Finite-size gap criteria for a 5-state chain with a matrix-product ground state

On an infinite chain with the states |0⟩, |1⟩, |2⟩, |3⟩, |4⟩, Ω has amplitudes ⋯A(s₁)A(s₂)⋯, where
A(0) = [[1,0,0], [0,−1,0], [0,0,1]]
A(1) = [[0,0,1], [−1,0,0], [0,1,0]]
A(2) = [[0,1,0], [0,0,1], [−1,0,0]]
A(3) = [[0,1,0], [0,0,1], [1,0,0]]
A(4) = [[0,0,1], [1,0,0], [0,−1,0]]
In H = Σhᵢ, each h projects 2 adjacent sites on the kernel of their density matrix in Ω. Bound the bulk gap Δ.

All bounds are rounded outwards (lower ones down, upper ones up). The percentage width comes from the printed bounds, as does the percentage after “at least”, which is rounded down.

The entries of A(s₁)A(s₂) give the 2-site states that occur in Ω:
(1,1): |00⟩ − |12⟩ + |13⟩ − |21⟩ + |24⟩ − |31⟩ + |34⟩ − |42⟩ + |43⟩
(1,2): |02⟩ + |03⟩ + |11⟩ − |14⟩ − |20⟩ − |30⟩ + |41⟩ − |44⟩
(1,3): |01⟩ + |04⟩ + |10⟩ + |22⟩ + |23⟩ + |32⟩ + |33⟩ + |40⟩
(2,1): |01⟩ − |04⟩ − |10⟩ − |22⟩ + |23⟩ − |32⟩ + |33⟩ + |40⟩
(2,2): |00⟩ − |12⟩ − |13⟩ + |21⟩ − |24⟩ + |31⟩ − |34⟩ + |42⟩ + |43⟩
(2,3): −|02⟩ − |03⟩ − |11⟩ − |14⟩ + |20⟩ + |30⟩ + |41⟩ + |44⟩
(3,1): −|02⟩ + |03⟩ − |11⟩ + |14⟩ − |20⟩ + |30⟩ + |41⟩ − |44⟩
(3,2): |01⟩ − |04⟩ − |10⟩ − |22⟩ − |23⟩ + |32⟩ + |33⟩ + |40⟩
(3,3): |00⟩ + |12⟩ + |13⟩ − |21⟩ − |24⟩ + |31⟩ + |34⟩ − |42⟩ − |43⟩
They span 9 of 25 dimensions. Products of length 2 span all 3×3 matrices and 3 sites have exactly 9 zero-energy states. So on any longer stretch those differ only by their end indices, and Ω is the infinite chain's only one. The range of h is the orthogonal complement, spanned by these orthogonal vectors (squared norms in brackets):
φ₁ = |12⟩ + |43⟩ (2); φ₂ = |13⟩ + |21⟩ (2); φ₃ = |24⟩ + |31⟩ (2); φ₄ = |34⟩ + |42⟩ (2); φ₅ = |13⟩ − |21⟩ − |34⟩ + |42⟩ (4); φ₆ = 4|00⟩ + 2|12⟩ − |13⟩ + |21⟩ + 2|24⟩ − 2|31⟩ − |34⟩ + |42⟩ − 2|43⟩ (36)
φ₇ = |01⟩ − |33⟩ (2); φ₈ = |04⟩ − |10⟩ (2); φ₉ = |22⟩ − |23⟩ − |32⟩ + |40⟩ (4); φ₁₀ = |01⟩ + |04⟩ + |10⟩ − |22⟩ − |23⟩ − |32⟩ + |33⟩ − |40⟩ (8); φ₁₁ = |01⟩ − |04⟩ − |10⟩ + 2|22⟩ + |33⟩ − 2|40⟩ (12)
φ₁₂ = |02⟩ − |11⟩ (2); φ₁₃ = |03⟩ + |20⟩ (2); φ₁₄ = |14⟩ − |30⟩ + |41⟩ + |44⟩ (4); φ₁₅ = |02⟩ − |03⟩ + |11⟩ + |14⟩ + |20⟩ + |30⟩ + |41⟩ − |44⟩ (8); φ₁₆ = |02⟩ + |03⟩ + |11⟩ − |20⟩ + 2|30⟩ + 2|44⟩ (12)

H² is H plus anticommutators, and only those of overlapping terms can be negative. Projectors obey {h₁,h₂} ≥ −c(h₁ + h₂), where c² is the largest eigenvalue x < 1 of h₁h₂. Its distinct blocks with such an x above 0:
On the 41 states connected to |000⟩ h₁ and h₂ have ranks 26 and 26; (16x − 1)²(36x − 25)(x − 1)¹⁴(2916x² − 1521x + 196)(576x³ − 496x² + 108x − 1)² = 0; x = 25/36
On the 42 states connected to |001⟩ h₁ and h₂ have ranks 27 and 27; (16x − 1)(x − 1)¹⁵(746496x⁵ − 744768x⁴ + 235600x³ − 25104x² + 780x − 1)(6718464x⁶ − 8978688x⁵ + 4480128x⁴ − 1067248x³ + 128488x² − 7513x + 169) = 0; x = 0.521
So c ≤ 5/6: H² ≥ (1 − 2c)H has coefficient −2/3 and fails.

Finite-size criteria. Let εₘ be the least nonzero level of m consecutive terms. Here ε₃ ≥ 0.2339, so for weights wⱼ the translates of (Σwⱼhⱼ)² sum to at least ε₃(Σwⱼ)²H/3, by Cauchy–Schwarz. That sum counts the products of terms n apart with weight qₙ = Σwⱼwⱼ₊ₙ. Compared with q₁H², it lacks only products of commuting terms, which are ≥ 0, and h² = h bounds its excess.
Knabe's flat weights: w = (1, 1, 1), q = (3, 2, 1), so 2H² + H ≥ (3²/3)·0.2339H, which is empty unless ε₃ > 1/3.
Gosset and Mozgunov's j(m + 1 − j): w = (3, 4, 3), q = (34, 24, 9), so 24H² + 10H ≥ (10²/3)·0.2339H, which is empty unless ε₃ > 3/10.

The transfer map E(X) = ΣA(s)XA(s)ᵀ is [[1,2,2], [2,1,2], [2,2,1]] on X₁₁,X₂₂,X₃₃, [[−1,2], [−2,−1]] on X₁₂,X₂₃ (likewise transposed) and 1 on X₁₃ (likewise transposed). From (x + 1)²(x − 1)²(x − 5)(x² + 2x + 5)² = 0 its top eigenvalue is λ = 5, with left eigenvector L = diag(1, 1, 1) and right R = diag(1, 1, 1). The next in modulus is 2.236e^(±0.65πi), so the correlation length is 1.24.

Upper bound. Superpose, with phases zˣ = e^(ikx), the states in which site x has B in place of A, where B(0) = e₃₂, B(1) = 2e₃₁, B(2) = e₁₁ − e₃₃, B(3) = e₁₁ − e₃₃, B(4) = −2e₃₁ in matrix units eᵢⱼ. A term of H feels only the copies with B under it, and each φ contributes:
φ | N = ⟨φ|BA + zAB⟩ | tr(N†LNR)/‖φ‖²
φ₁ | −2ze₁₃ | 2
φ₂ | (1−z)e₁₃ + ze₂₁ + e₃₂ | 2 − cos k
φ₃ | 2e₁₃ | 2
φ₄ | (1−z)e₁₃ − ze₂₁ − e₃₂ | 2 − cos k
φ₅ | (−2−2z)e₁₃ | 2 + 2 cos k
φ₆ | −6ze₂₁ + (2+4z)e₃₂ | 14/9 + (4/9) cos k
φ₇ | −e₁₂ + ze₂₃ + ze₃₁ | 3/2
φ₈ | −ze₁₂ + (−1−2z)e₃₁ | 3 + 2 cos k
φ₉ | (−1+z)e₁₂ + ze₂₃ + (−1−z)e₃₁ | 5/4
φ₁₀ | −2e₁₂ + 2ze₂₃ + (2+2z)e₃₁ | 2 + cos k
φ₁₁ | (3−3z)e₁₂ − 3ze₂₃ + (1+3z)e₃₁ | 37/12 − cos k
φ₁₂ | −ze₁₁ + (−1−z)e₃₃ | 3/2 + cos k
φ₁₃ | (1+z)e₁₁ + ze₂₂ − ze₃₃ | 2 + cos k
φ₁₄ | (−1−2z)e₁₁ − ze₂₂ − e₃₃ | 7/4 + cos k
φ₁₅ | (2+4z)e₁₁ + 2ze₂₂ + 2e₃₃ | 7/2 + 2 cos k
φ₁₆ | e₁₁ + ze₂₂ + (−1−2z)e₃₃ | 7/12 + (1/3) cos k
The sum 571/18 + (70/9) cos k, over λ²tr(LR) = 75, is the energy per site: 167/450 at k = 2π/3. Copies 0,1,2,3 sites apart overlap by 13/15, −7/75, −77/375, 63/625, and the Fourier sum of all overlaps is the squared norm per site, 274/195. So Δ ≤ 0.265. The single mode Σₓe^(ikx)(Oₓ − ⟨O⟩)Ω with O = |1⟩⟨4| and k = π gives 155/162. Optimizing B on 1, 2, 3 sites (36, 180, 900 parameters, 7 s) gives Δ ≤ 0.216, 0.195, 0.193 at k = 31π/48.

The lower bounds from each length follow, but no length makes a finite-size criterion positive. A semidefinite program also finds a γ for which H² − γH splits into positive m-term pieces and positive distant products, so Δ ≥ γ.
m | largest matrix | εₘ ≥ | unknowns in the program | γ | seconds
2 | 42 | 1/6 | 51 | fails (≈ −0.42) | 0.06
3 | 209 | 0.2339 | 2301 | 0.114 | 5

So 0.114 ≤ Δ ≤ 0.193, a width of 41% of the upper bound. The level ε₃ exceeds Δ by at least 21%.